Bose–Hubbard model on the face-centred cubic lattice at filling 3/2

Each site of the infinite face-centred cubic lattice holds any number of bosons, n = b†b. A site has 12 neighbours.
H = −Σ_⟨ij⟩ K_ij + Σ u_i, with K_ij = b_i†b_j + h.c. and u = 15n(n − 1).
Bound e, the lowest energy per site at mean density ⟨n⟩ = 3/2.

Bounds and percentage ranges are rounded outwards (lower ends down, upper ends up), and the tail's coefficients down. Gaps and other percentages come from the printed numbers.

Anderson's bound writes H as a sum of overlapping cluster Hamiltonians h, each at least its lowest level. A chemical potential handles the density: replacing u by v = u − 14.5n shifts e by −21.75. Each h conserves N = Σ n, so small N can be diagonalized (levels at or near the minimum are rounded down, to certified floors). For the tail of large N, h is bounded by a sum of one-site floors, since ±K_ij ≤ n_i + n_j.
A bond has h = −K₁₂ + (1/12)(v₁ + v₂). On |2, 1⟩, |3, 0⟩ (symmetrized) it is [−25/8, −√3; −√3, 31/8]. For N = 0…4 the lowest levels are 0, −2.208, −3.525, −3.5302, −2.375. For whole n the floor is 1.25n² − (83/24)n ≥ 3n − 8.125 on each end, so h ≥ 3N − 16.25, which is at least −1.25 from N = 5 on. So e ≥ 21.75 + 6 × (−3.5302) ≥ 0.568.

For the star of bonds around a site, let h be 0.54u − 12.5n at the centre, plus the mean of 0.46u − 10.28n − 6K over its 12 neighbours. For N = 0…23 the lowest levels are 0, −12.752, −14.81, −16.595, −18.206, −19.684, −21.051, −22.319, −23.495, −24.582, −25.582, −26.492, −27.309, −28.029, −28.648, −29.162, −29.57, −29.874, −30.076, −30.179, −30.1861, −30.097, −29.914, −29.636, and none is below −29.262 from there to N = 35. For whole n the floor is 8.1n² − 26.6n ≥ 0.96n − 22.72 on the centre and 0.575n² − 1.9317n ≥ 0.96n − 3.5001 on each of 12 tips, so h ≥ 0.96N − 64.7212, which is at least −30.1612 from N = 36 on. The stars add up to H with u replaced by u − 22.78n, so e ≥ 34.17 − 30.1861 ≥ 3.983.

Trial states bound e from above. The best Gutzwiller product of one-site states that was found has probabilities P(0), P(1), … ≈ 0.042, 0.480, 0.418, 0.058, 0.002, <0.001, … with |⟨b⟩| = 1.07. From its unrounded amplitudes, on-site energy 18.199 and hopping −13.695 give e ≤ 4.504. Products of clusters of 2 sites, holding 1/12 of the bonds, give 4.493. Those of 3 sites, holding 1/6 of the bonds, give 4.481. Those of 4 sites, holding 1/4 of the bonds, give 4.468.

In the table, a cluster's bonds first have equal weights within a class, each with its share of its ends. Then each u, n and bond gets its own weight. The chemical potential is optimized for every entry. Sectors up to the listed N are certified one by one, on symmetric states, which hold the lowest level by Perron–Frobenius. A 4-clique is four mutually bonded sites, and also counts as two triangles on one bond. Gaps from the reweighted bounds to 4.468 are relative to T = 13.7, the size of the hopping energy in the cluster product.
clusters | sites | N ≤ | states in the largest sector | e ≥ (equal) | e ≥ (reweighted) | gap | seconds
bonds | 2 | 24 | 13 | 0.569 | 0.569 | 28% | 0.1
triangles | 3 | 8 | 10 | 2.435 | 2.435 | 15% | 0.06
4-cliques | 4 | 10 | 23 | 2.720 | 2.720 | 13% | 0.08
two triangles on one bond | 4, 4, 4 | 10 | 91 | 2.694 | 2.719 | 13% | 2
stars | 13 | 38 | 106478 | 3.980 | 3.987 | 3.5% | 110

Once averaged over the lattice's symmetries, a state has the same ⟨n⟩, ⟨u⟩ and ⟨K⟩ throughout each class, and reweighting exploits that. The optimum of the equally weighted stars has these uncertified averages:
part | averages | its best share of the class's u or K
α: 1 site of degree 12 | ⟨n⟩ = 1.50, ⟨u⟩ = 18.28 | 0.54
β: 12 sites of degree 1 | ⟨n⟩ = 1.50, ⟨u⟩ = 17.70 | 0.46
12 bonds α–β | ⟨K⟩ = 2.34 | 1.00
After reweighting, ⟨u⟩ = 17.99 on sites and ⟨K⟩ = 2.33 on bonds. Leaving the weights of n or of u unoptimized gives 3.980 or 3.980. With all weights free, also making equivalent sites agree on every P(n) up to n = 5 adds nothing visible. At the reweighted optimum (3.987) the 13-site cluster has N = 19 and 20 with weights 0.50 and 0.50, and P(n) ≈ 0.039, 0.480, 0.424, 0.055, 0.002, <0.001, … on a site of degree 12, against 0.041, 0.480, 0.419, 0.058, 0.002, <0.001, … in the cluster product. Thus 3.987 ≤ e ≤ 4.468, and the Gutzwiller bound is too high by 0.26% to 3.8% of T.

With the hopping scaled by s, using reweighted 4-cliques:
s | e ≥ | Gutzwiller e ≤ | its largest |⟨b⟩|
1/4 | 12.613 | 13.180 | 0.85
1/2 | 9.652 | 10.731 | 0.95
3/4 | 6.315 | 7.791 | 1.02
5/4 | −1.059 | 0.971 | 1.10
3/2 | −4.972 | −2.739 | 1.12
2 | −13.073 | −10.517 | 1.15
As e is concave in s, the true hopping energy at s = 1 is at least (−13.073 − 4.468)/1 = −17.541 and at most (4.468 − 12.613)/0.75 = −10.86.